The first heavy-hole miniband of a Ge/SiGe superlattice with four layers in 11 nm

At zero in-plane momentum, a heavy hole's envelope u(z) has H = −(d/dz) p (d/dz) + V, with p = (38.1/m) meV nm² for a relative mass m. These model layers repeat without end:

layer | material | d (nm) | V (meV) | m
1 | Si0.3Ge0.7 | 1.5 | 210 | 0.22
2 | Ge | 3.5 | 0 | 0.2
3 | Si0.3Ge0.7 | 1 | 210 | 0.22
4 | Ge | 5 | 0 | 0.2

Enclose miniband 1 for all Bloch vectors, in meV.

All bounds are rounded outwards (lower ones down, upper ones up). Widths, gaps and percentages come from the printed bounds.

A free (Neumann) cut lets u jump, so it can only lower the levels. A hard (Dirichlet) one forces u = 0, and can only raise them. Neither leaves any dependence on the Bloch vector. Cutting all four interfaces leaves boxes with levels V + p(jπ/d)², from j = 0 if free and j = 1 if hard. Here p ≈ 173.2, 190.5, 173.2, 190.5 and pπ²/d² ≈ 759.7, 153.5, 1709, 75.21. Rounded outwards, the free levels start 0, 0 and the hard ones 76, 154.

Cutting through the middles of layers 1 and 3 leaves two wells.

between layers | lowest free levels ≥ | lowest hard levels ≤
1 and 3 | 40.5 | 86.0
3 and 1 | 26.9, 113.7 | 49.3, 197.1

Sorted, these put miniband 1 in [26.9, 49.3] and miniband 2 above 40.5, which doesn't separate them.

Each level is certified by a count. A layer's solution with end values u and w gives ⟨H − E⟩ = a(u² + w²) − 2buw, where q = √(|E − V|/p), a = pq cot qd and b = pq/sin qd (hyperbolic if E < V). Adding these forms gives an exact Schur complement, a cyclic matrix in which neighbouring interfaces couple by −b (the last by +b if u is antiperiodic). So the levels below E number Σ ⌊qd/π⌋, over layers with E > V, plus that matrix's negative pivots (Wittrick–Williams).

By Floquet theory the bottom of miniband 1 is the first periodic level. At E = 30.8, with p and q unrounded in the later columns:

layer | E − V | q | qd | a | b
1 | −179.2 | 1.0172 | 1.526 | 193.65 | 80.41
2 | 30.8 | 0.4021 | 1.407 | 12.63 | 77.63
3 | −179.2 | 1.0172 | 1.017 | 229.16 | 146.57
4 | 30.8 | 0.4021 | 2.010 | −36.03 | 84.65

From the interface before layer 1, the diagonal is 157.62, 206.28, 241.79, 193.13 and the corner entry −84.65. These rounded entries have pivots 158, 165, 205, 0.79, of the same signs as the exact ones, so the count is 0 + 0 = 0 and the bottom is above 30.8.

The top of miniband 1 is the first antiperiodic level. At E = 36.2:

layer | E − V | q | qd | a | b
1 | −173.8 | 1.0018 | 1.503 | 191.57 | 81.24
2 | 36.2 | 0.4359 | 1.526 | 3.75 | 83.13
3 | −173.8 | 1.0018 | 1.002 | 227.58 | 147.28
4 | 36.2 | 0.4359 | 2.180 | −57.89 | 101.23

From the interface before layer 1, the diagonal is 133.68, 195.32, 231.33, 169.69 and the corner entry 101.23. These rounded entries have pivots 134, 146, 184, −1.4, of the same signs as the exact ones, so the count is 0 + 1 = 1 and the top is below 36.2.

Bisecting on the same count gives the levels for each choice of cut:

cut at | bottom ≥ | top ≤ | excess over the last row's width | time
every interface | 0 | 76 | 1345% | –
every barrier | 26.9 | 49.3 | 326% | 0.2 s
middle of layer 1 only | 30.16 | 37.68 | 43% | 52 ms on average
middle of layer 2 only | 30.47 | 36.66 | 18% | –
middle of layer 3 only | 29.1 | 42.4 | 153% | –
middle of layer 4 only | 30.4 | 55.0 | 368% | –
no cut | 30.85 | 36.11 | – | 56 ms

The free cut in layer 3 loses about 1.8 at the bottom. Adding γu² just after it and subtracting γu² just before it changes nothing in the uncut crystal, but makes the bound 30.32 at γ = 19, 30.85 at γ = 39 and 25.30 at γ = 77 meV nm. These γ are chosen from the uncut crystal's edge state, as about half, once and twice its p(du/dz)/u ≈ 38.6 there.

With no cut, the bottom is also at most 30.86 and the top at least 36.10, so the width lies in [5.24, 5.26]. Miniband 2 starts in [55.85, 55.86], so the gap above lies in [19.74, 19.76].